Two-electron density-matrix bounds for quintet CrCl₂, (10e, 8o)

The model geometry, chosen for the quintet, is linear, with these bond lengths in Å: each Cr–Cl 2.18. H is the Coulomb Hamiltonian of 10 electrons in the 8 natural orbitals of a ⁵Ag CASSCF/cc-pVDZ solution, with 24 inner orbitals (7 ag, 1 b₂g, 1 b₃g, 7 b₁u, 4 b₂u, 4 b₃u) kept full. This finite model is defined by its integrals in double precision, and its lower bounds say nothing about the continuum.

Orbitals (D2h labels; main atomic weights):
1 (b₂g), 2 (b₃g): π(Cr–Cl); Cl 3p 96%
3 (ag): σ(Cr–Cl); Cl 3p 85%, Cr 3d 9%
4 (b₂g), 5 (b₃g): Cr 3dπ
6 (ag), 7 (b₁g): Cr 3dδ
8 (ag): σ*(Cr–Cl); Cr 3d 46%, Cr 4s 18%, non-valence 20%

The determinant Φ with occupations |22211110⟩ and unpaired spins up lies at −1962.5057 hartree. E is H's lowest quintet eigenvalue, in millihartree (mEh) from there, and −E will be called the correlation energy. How closely does each positivity condition bound E, and what does it forbid?

Energy bounds are rounded outwards (lower ones down, upper ones up). The gaps and percentages that follow come from the printed numbers, and are rounded up where marked ≤ and down where marked ≥.

⟨H⟩ is linear in the one- and two-electron density matrices (the moments), so its minimum under conditions that every state obeys is a lower bound, here certified in interval arithmetic. The minimizing moments are called the optimum. With annihilators a, occupations n = a†a and their total N, ⟨B†B⟩ ≥ 0 for any linear combination B of monomials aa (D), a†a† (Q) or a†a (G). For aaa (T1) or a†aa (T2), the three-electron terms cancel in ⟨B†B + BB†⟩ ≥ 0. With S_z = S = 2, the sum rules are ⟨X(N↑ − 7)⟩ = ⟨X(N↓ − 3)⟩ = ⟨XS₊⟩ = 0 for X = 1 or a†a. They fix 21 ↑↑, 21 ↑↓ and 3 ↓↓ electron pairs, and 0, 5 and 10 hole pairs. The 804 distinct moments fill blocks of these sizes.
operators | Ag | B₁g | B₂g | B₃g
D, Q, ΔS_z = 0 | 18 | 14 | 16 | 16
D, Q, ΔS_z = ±1 | 5 | 7 | 8 | 8
G, ΔS_z = 0 | 36 | 28 | 32 | 32
G, ΔS_z = ±1 | 18 | 14 | 16 | 16
T1, ΔS_z = ±1/2 | 54 | 58 | 56 | 56
T1, ΔS_z = ±3/2 | 11 | 17 | 14 | 14
T2, ΔS_z = ±1/2 | 186 | 182 | 184 | 184
T2, ΔS_z = ±3/2 | 54 | 58 | 56 | 56

H couples Φ by V = 30 mEh to a function with occupations |22111111⟩ that lies Δ = 627 above it, so those two alone reach about Δ/2 − √(V² + Δ²/4) = −1.4. Full CI (111 ⁵Ag functions) gives a state Ψ with the leading weights |22211110⟩ 0.994, |22111111⟩ 0.0024, |22011112⟩ 0.0018, |12121111⟩ 0.00059, |21112111⟩ 0.00059 and occupations 1.999, 1.999, 1.993, 1.001, 1.001, 1.000, 1.000, 0.007. Ψ proves E ≤ −5.8121 and is numerically exact, so a lower bound's gap to that is its own slack. Among cheaper upper bounds, CISD (48 functions) gives −5.694 and CISDT (99 functions) gives −5.8121, with excitations counted by orbital occupations.

In the ladder, Pauli caps each spin orbital at one electron. An eigenvalue is the least value of a condition's mean square over B with coefficients of norm 1, and the last column has those below −10⁻⁵ of the next two conditions, at each optimum.
conditions | E ≥ | gap | gap over −E | seconds | eigenvalues
D | −5039 | 5033.1879 | 86598% | 0.2 | Q −2.1, G −10
D+Pauli | −4069 | 4063.1879 | 69909% | 0.2 | Q −1.0, G −6.5
DQ | −9.95 | 4.1379 | 71% | 0.4 | G −0.019, T1 −0.0083
DG | −5.8851 | 0.0730 | 1.3% | 0.6 | Q −0.00023, T1 −0.00025
DQG | −5.8170 | 0.0049 | 0.084% | 0.5 | T1 −0.00001, T2 −0.00002
DQG+T1 | −5.8148 | 0.0027 | 0.046% | 1.4 | –
DQG+T2 | −5.8122 | 0.0001 | ≤ 0.0018% | 7.1 | –
DQG+T1+T2 | −5.8122 | 0.0001 | ≤ 0.0018% | 7.8 | –

D alone lets orbital 1 [π(Cr–Cl)] hold 2.25 electrons, and Pauli closes 19% of the D gap.

The D+Pauli optimum violates Q, for example on orbitals 1, 2 [π(Cr–Cl)]. For B = a†₁↑a†₂↑, B†B = (1−n₁↑)(1−n₂↑) = 1 − n₁↑ − n₂↑ + n₁↑n₂↑ has the rounded mean 0.000 in Ψ, but −1.000 in that optimum. In all, Q closes 99.9% of the D+Pauli gap. Imposing this inequality alone gives E ≥ −3979, or 2.2% of the gain from Q. All of Q on these 2 orbitals gives E ≥ −3775, or 7.2% of that gain.

The DQ optimum violates G, for example on orbitals 1, 2 [π(Cr–Cl)], 3 [σ(Cr–Cl)], 4, 5 [Cr 3dπ] and 8 [σ*(Cr–Cl)]. Take B₁ = a†₈↓a₃↓, B₂ = a†₂↓a₅↓ and B₃ = a†₁↓a₄↓.
rounded mean of | Ψ | DQ
B₁†B₁ = n₃↓(1−n₈↓) = n₃↓ − n₃↓n₈↓ | 0.9960 | 0.9957
B₂†B₂ = (1−n₂↓)n₅↓ = n₅↓ − n₂↓n₅↓ | 0.0007 | 0.0026
B₃†B₃ = (1−n₁↓)n₄↓ = n₄↓ − n₁↓n₄↓ | 0.0007 | 0.0026
B₁†B₂ = a†₃↓a₈↓a†₂↓a₅↓ = a†₂↓a†₃↓a₈↓a₅↓ | −0.0153 | −0.0558
B₁†B₃ = a†₃↓a₈↓a†₁↓a₄↓ = a†₁↓a†₃↓a₈↓a₄↓ | 0.0153 | 0.0558
B₂†B₃ = a†₅↓a₂↓a†₁↓a₄↓ = −a†₁↓a†₅↓a₄↓a₂↓ | −0.0006 | 0.0000
For B = B₁ + 7B₂ − 7B₃, the last column gives ⟨B†B⟩ = 0.9957 + 49×0.0026 + 49×0.0026 − 14×0.0558 − 14×0.0558 − 98×0.0000 = −0.3119, against 0.6950 in Ψ. In all, G closes 99.9% of the DQ gap. Imposing this 3×3 block alone gains next to nothing. All of G on these 6 orbitals gives E ≥ −5.9473, or 97% of the gain from G.

The DG optimum violates Q, for example on orbitals 1, 2 [π(Cr–Cl)]. For B = a†₁↓a†₂↓, B†B = (1−n₁↓)(1−n₂↓) = 1 − n₁↓ − n₂↓ + n₁↓n₂↓ has the mean 0.00006 in Ψ, but −0.00015 in that optimum. In all, Q closes 93% of the DG gap. Imposing this inequality alone gives E ≥ −5.8788, or 9.3% of the gain from Q. All of Q on these 2 orbitals gives E ≥ −5.8718, or 20% of that gain.

The DQG optimum violates T1, for example on orbitals 1, 2 [π(Cr–Cl)], 3 [σ(Cr–Cl)] and 8 [σ*(Cr–Cl)]. Take B₁ = a₃↓a₁↓a₁↑, B₂ = a₃↓a₂↓a₂↑ and B₃ = a₈↓a₈↑a₃↓ (braces are anticommutators).
rounded mean of | Ψ | DQG
{B₁†, B₁} = n₁↑n₁↓n₃↓ + (1−n₁↑)(1−n₁↓)(1−n₃↓) = 1 − n₁↑ − n₁↓ − n₃↓ + n₁↑n₁↓ + n₁↑n₃↓ + n₁↓n₃↓ | 0.995585 | 0.995593
{B₂†, B₂} = n₂↑n₂↓n₃↓ + (1−n₂↑)(1−n₂↓)(1−n₃↓) | 0.995585 | 0.995593
{B₃†, B₃} = n₃↓n₈↑n₈↓ + (1−n₃↓)(1−n₈↑)(1−n₈↓) | 0.000065 | 0.000052
{B₁†, B₂} = [n₃↓ + (1−n₃↓)]a†₁↑a†₁↓a₂↓a₂↑ = a†₁↑a†₁↓a₂↓a₂↑ | 0.000029 | 0.000029
{B₁†, B₃} = [n₃↓ + (1−n₃↓)]a†₁↑a†₁↓a₈↓a₈↑ = a†₁↑a†₁↓a₈↓a₈↑ | −0.005323 | −0.005359
{B₂†, B₃} = [n₃↓ + (1−n₃↓)]a†₂↑a†₂↓a₈↓a₈↑ = a†₂↑a†₂↓a₈↓a₈↑ | −0.005323 | −0.005359
For B = B₁ + B₂ + 156B₃, the last column gives ⟨B†B + BB†⟩ = 0.995593 + 0.995593 + 24336×0.000052 + 2×0.000029 − 312×0.005359 − 312×0.005359 = −0.087300, against 0.251516 in Ψ. In all, T1 closes 45% of the DQG gap. Imposing this 3×3 block alone gives E ≥ −5.8167, or 14% of the gain from T1. All of T1 on these 4 orbitals gives E ≥ −5.8167, or 14% of that gain.

T2 closes 98% of the DQG gap. Its eigenvalue −0.00002 at that optimum belongs to B = 0.58 n₃↓a₈↑ + 0.58 n₈↓a₈↑ − 0.29 n₄↓a₈↑ − 0.29 n₅↓a₈↑ − 0.28 n₁↓a₈↑ + …

T2 closes 96% of the DQG+T1 gap.

The optima's moments, here and above, are uncertified. In this selection, n with no arrow counts both spins, and S is an orbital's spin.
rounded mean of | Ψ | DQG+T1+T2 | DQG+T1 | DQG | DQ
n₁, n₂ | 1.999 | 1.999 | 1.999 | 1.999 | 1.996
n₃ | 1.993 | 1.993 | 1.993 | 1.993 | 1.992
n₄, n₅ | 1.001 | 1.001 | 1.001 | 1.001 | 1.003
n₆, n₇ | 1.000 | 1.000 | 1.000 | 1.000 | 1.000
n₈ | 0.007 | 0.007 | 0.007 | 0.007 | 0.009
a†₈↑a†₈↓a₃↓a₃↑ | −0.042 | −0.042 | −0.043 | −0.042 | −0.053
a†₈↑a†₈↓a₁↓a₁↑ | −0.005 | −0.005 | −0.005 | −0.005 | −0.007
S₆·S₇ | 0.250 | 0.250 | 0.250 | 0.250 | 0.250
S₄·S₆ | 0.250 | 0.250 | 0.250 | 0.250 | 0.249

So −5.8122 ≤ E ≤ −5.8121. CISD provably holds at least 5.694/5.8170 ≥ 97.8% of the correlation energy by DQG, and 5.694/5.8122 ≥ 97.9% by DQG+T1+T2.